Umbrella motion of 2-aminopyrimidine

Let x measure the pyramidal distortion at the N of NH₂ in 2-aminopyrimidine (SMILES Nc1ncccn1), as mass-weighted distance from planarity along a relaxed path, in units of 0.61 √u Å. In cm⁻¹, on the whole line,

H = −45.3 d²/dx² + V, V = −533x² + 684.1x⁴.

V was fitted to MP2/def2-TZVP energies for |x| ≤ 1.0 (rms error 2 cm⁻¹); the rounded numbers define H. Bound the lowest even and odd levels, E₀ and E₁, and their difference δ. All claims are about this model, not about experiment.

Bounds, including derived ones and any figure marked "at most", are rounded outwards (lower ones down, upper ones up). Widths, ratios and the percentage come from the printed numbers.

V has minima of −103.8 at x = ±0.624, with harmonic quantum 439.5. A tangent to V as a function of x² is an oscillator that lies under it:

V ≈ −126.49 + 55.326x² + 684.1(x² − 0.43)².

Dropping the last term gives E₀ ≥ −76.5, from −126.49 + √(45.3·55.326). That falls short of the best upper bound below by 78% of the zero-point energy, 124.2. The tangent at x² = 0.6 gives E₁ ≥ 96.3, from −246.28 + 3√(45.3·287.92).

Bazley and Fox keep part of what was dropped: R² ≥ RPR for any projector P. For that take

V = −3311.044 + 2477.04x² + 684.1(x² − 2.2)².

Its oscillator has states |n⟩ at −3311.044 + 334.977(2n + 1), and R = x² − 2.2 has ⟨n|R|n⟩ = 0.06762(2n + 1) − 2.2 and ⟨n + 2|R|n⟩ = 0.06762√((n + 1)(n + 2)). The rest of V is 684.1R². With P on the first N states of a given parity, only finitely many levels move. For N = 1, R|0⟩ = −2.132|0⟩ + 0.09562|2⟩, so the even block is

[134.6, −139.5; −139.5, −1629.9],

with lowest eigenvalue at least −1641; the first unmoved even level is −296.2. The smaller of the two bounds E₀, and is still below the tangent bound. Upper ends in the table are Ritz values in the same N + 1 states.

N | E₀ | E₁ | δ | width/final δ | time
1 | [−1641, 48] | [−984, 246] | [−1032, 1887] | 16 | 6 ms
2 | [−348, 24] | [148, 205] | [124, 553] | 2.4 | 9 ms
3 | [20.10, 20.43] | [200.2, 201.9] | [179.7, 181.8] | 0.012 | 8 ms
4 | [20.15, 20.40] | [201.52, 201.88] | [181.12, 181.73] | 0.0034 | 8 ms
5 | [20.3761, 20.3837] | [201.8533, 201.8557] | [181.469, 181.480] | 6.1×10⁻⁵ | 9 ms
6 | [20.38245, 20.38311] | [201.8536, 201.8556] | [181.4704, 181.4732] | 1.5×10⁻⁵ | 9 ms
7 | [20.383005, 20.383074] | [201.855397, 201.855424] | [181.47232, 181.47242] | 5.5×10⁻⁷ | 10 ms
8 | [20.3830644, 20.3830688] | [201.855406, 201.855423] | [181.47233, 181.47236] | 1.7×10⁻⁷ | 10 ms

The two brackets separate at N = 2. At N = 4 the lower bound on E₀ is off by at most 0.24 and the upper one by at most 0.017. The last row also gives E₂ in [547.26180, 547.26187] and E₃ in [947.59904, 947.59943]. Since E₀ > V(0) = 0, proved from N = 3 on, the ground state of 2-aminopyrimidine has its density's maximum at planarity, despite the barrier of 103.8 cm⁻¹.

With the same V and other masses, and R chosen afresh for each:

change | kinetic coefficient | N | E₀ | δ | lower end/181.47233
D for H on the N of NH₂ | 26.6 | 8 | [−4.16525, −4.16523] | [109.24, 109.25] | 0.602
T for H on the N of NH₂ | 19.7 | 8 | [−14.3447, −14.3446] | [79.926, 79.927] | 0.440

Gaps and ratios use the printed bounds unless stated. Intermediate decimals and uncertified values are each rounded from full precision. The final bounds are the row N = 8, and the worked block is the row N = 1.